Bounds on the spread of a π₁ hole in 1H-azepine

1H-Azepine, C₆H₇N, is the planar ring NH–CH–CH–CH–CH–CH–CH, numbered 1 to 7 in that order. The ring atoms lie on a circle in the yz plane, with z pointing from its centre to N1 and numbers increasing from +z towards +y, and outside bonds are radial. Its bonds, and their symmetric copies, are N1–C2 = 1.39, C2–C3 = 1.35, C3–C4 = 1.48, C4–C5 = 1.35, N–H = 1.01 and C–H = 1.09 Å. Ĥ is the Coulomb Hamiltonian of 8 π electrons (42 more are frozen) in 7 orbitals: π₁² π₂² π₃² π₄² of Hartree–Fock (RHF) in cc-pVDZ, and the 3 virtual π combinations closest to the STO-3G space. Its rounded integrals define a finite-basis problem, not the continuum one. Energies are in eV, with totals counted from E(RHF) = −285.686 Eh. The Fock levels are π₁ −14.90 (53% on N1), π₂ −11.21 (32% each on C4 and C5), π₃ −10.48 (26% each on C3 and C6), π₄ −6.44 (20% on N1), π₅ 4.93 (21% each on C2 and C7), π₆ 9.92 (25% each on C2 and C7) and π₇ 11.45 (29% each on C4 and C5). Percentages are uncertified weights of orbitals on atoms and, below, of vectors in excitations i → a of the RHF determinant (only the largest are listed).

ψ is the lowest of 254 ¹A₁ states (in C₂v). An electron is suddenly removed from π₁. Bound the probability F(t) that the ion is left less than t above ψ, from k Lanczos steps on the normalized hole state. Their diagonal and off-diagonal elements a_k and b_k are fixed by its first 2k energy moments (ψ comes from an untimed, verified diagonalization). Bounds are rounded outwards. Widths are taken from the printed bounds; other table entries, intermediate steps and diagnostics use unrounded values.

The π₁ spin orbital has occupation 0.9920, and its hole spreads over 392 ²B₁ states with mean a₁ = 14.905, against Koopmans' 14.90. The variance, b₁² = 3.589², is 31% π₁ π₄ → π₆, 14% π₂ π₄ → π₆ and 13% π₁ π₃ → π₅. By Cantelli, F(11) ≤ 3.589²/(3.589² + 3.905²) ≈ 0.458 and F(23) ≥ 8.095²/(3.589² + 8.095²) ≈ 0.835.

With a₂ = 26.841 and b₂ = 8.626, the orthonormal polynomials at t = 17 are p₁ = 2.095/3.589 = 0.5837 and p₂ = (−9.841×0.5837 − 3.589)/8.626 = −1.0820. So a line at 17 can hold at most 1/(1 + 0.5837² + 1.0820²) ≈ 0.399. It does so when the Lanczos matrix is extended to 3×3 with the diagonal element 17 − 8.626×0.5837/(−1.0820) ≈ 21.7, which gives the rounded weights 0.5782 at 12.7, 0.3982 at 17 and 0.0235 at 33.7. By the Chebyshev–Markov–Stieltjes inequalities, its weight below t, without and with that line, encloses the true one: F(17) is in [0.578, 0.977]. No gap is needed.

The chain goes on with (a, b) = (31.1, 12.0), (34.7, 16.7), …, and 32 steps take 6 ms. The table bounds F(t), and its last row the most that any cell of a fine partition of the energy axis can hold:
t | k = 1 | k = 2 | k = 4 | k = 8 | k = 16 | k = 32
11 | [0, 0.458] | [0, 0.214] | [0, 0.097] | [0.001, 0.046] | [0.002, 0.015] | [0.012, 0.013]
13 | [0, 0.781] | [0, 0.680] | [0, 0.647] | [0.002, 0.501] | [0.013, 0.304] | [0.115, 0.117]
14 | [0, 0.941] | [0, 0.939] | [0.052, 0.891] | [0.150, 0.859] | [0.368, 0.821] | [0.778, 0.783]
15 | [0, 1] | [0.136, 0.967] | [0.333, 0.929] | [0.547, 0.883] | [0.712, 0.836] | [0.781, 0.796]
16 | [0.085, 1] | [0.395, 0.973] | [0.536, 0.948] | [0.686, 0.904] | [0.767, 0.856] | [0.820, 0.823]
17 | [0.253, 1] | [0.578, 0.977] | [0.652, 0.961] | [0.747, 0.927] | [0.790, 0.889] | [0.821, 0.826]
19 | [0.565, 1] | [0.756, 0.984] | [0.777, 0.977] | [0.816, 0.961] | [0.844, 0.947] | [0.902, 0.933]
23 | [0.835, 1] | [0.871, 0.996] | [0.896, 0.990] | [0.917, 0.984] | [0.937, 0.972] | [0.948, 0.963]
any one line | ≤ 1 | ≤ 0.96 | ≤ 0.86 | ≤ 0.82 | ≤ 0.76 | ≤ 0.67

Diagonalization (uncertified) finds the main lines 0.10 at 12.60 (36% π₄² → π₆), 0.67 at 13.67 (61% π₁ hole), 0.040 at 15.21 (52% π₃ π₄ → π₅) and 0.052 at 18.33 (23% π₃ π₄ → π₅). By k = 32, at least 33% of the π₁ hole is provably outside its strongest line.

For each hole, the same bounds on F at a window's two ends bound the weight in it:
hole | occupation | a₁ | b₁ | k | heaviest Ritz line | window | weight in it
π₁ | 0.992 | 14.91 | 3.59 | 32 | 0.666 at 13.67 | 12 to 16 | [0.807, 0.811]
π₂ | 0.976 | 11.74 | 2.89 | 32 | 0.888 at 10.94 | 9 to 13 | [0.887, 0.888]
π₃ | 0.969 | 11.08 | 2.48 | 32 | 0.741 at 10.58 | 9 to 13 | [0.913, 0.914]
π₄ | 0.959 | 7.15 | 2.73 | 32 | 0.963 at 6.68 | 5 to 9 | [0.962, 0.963]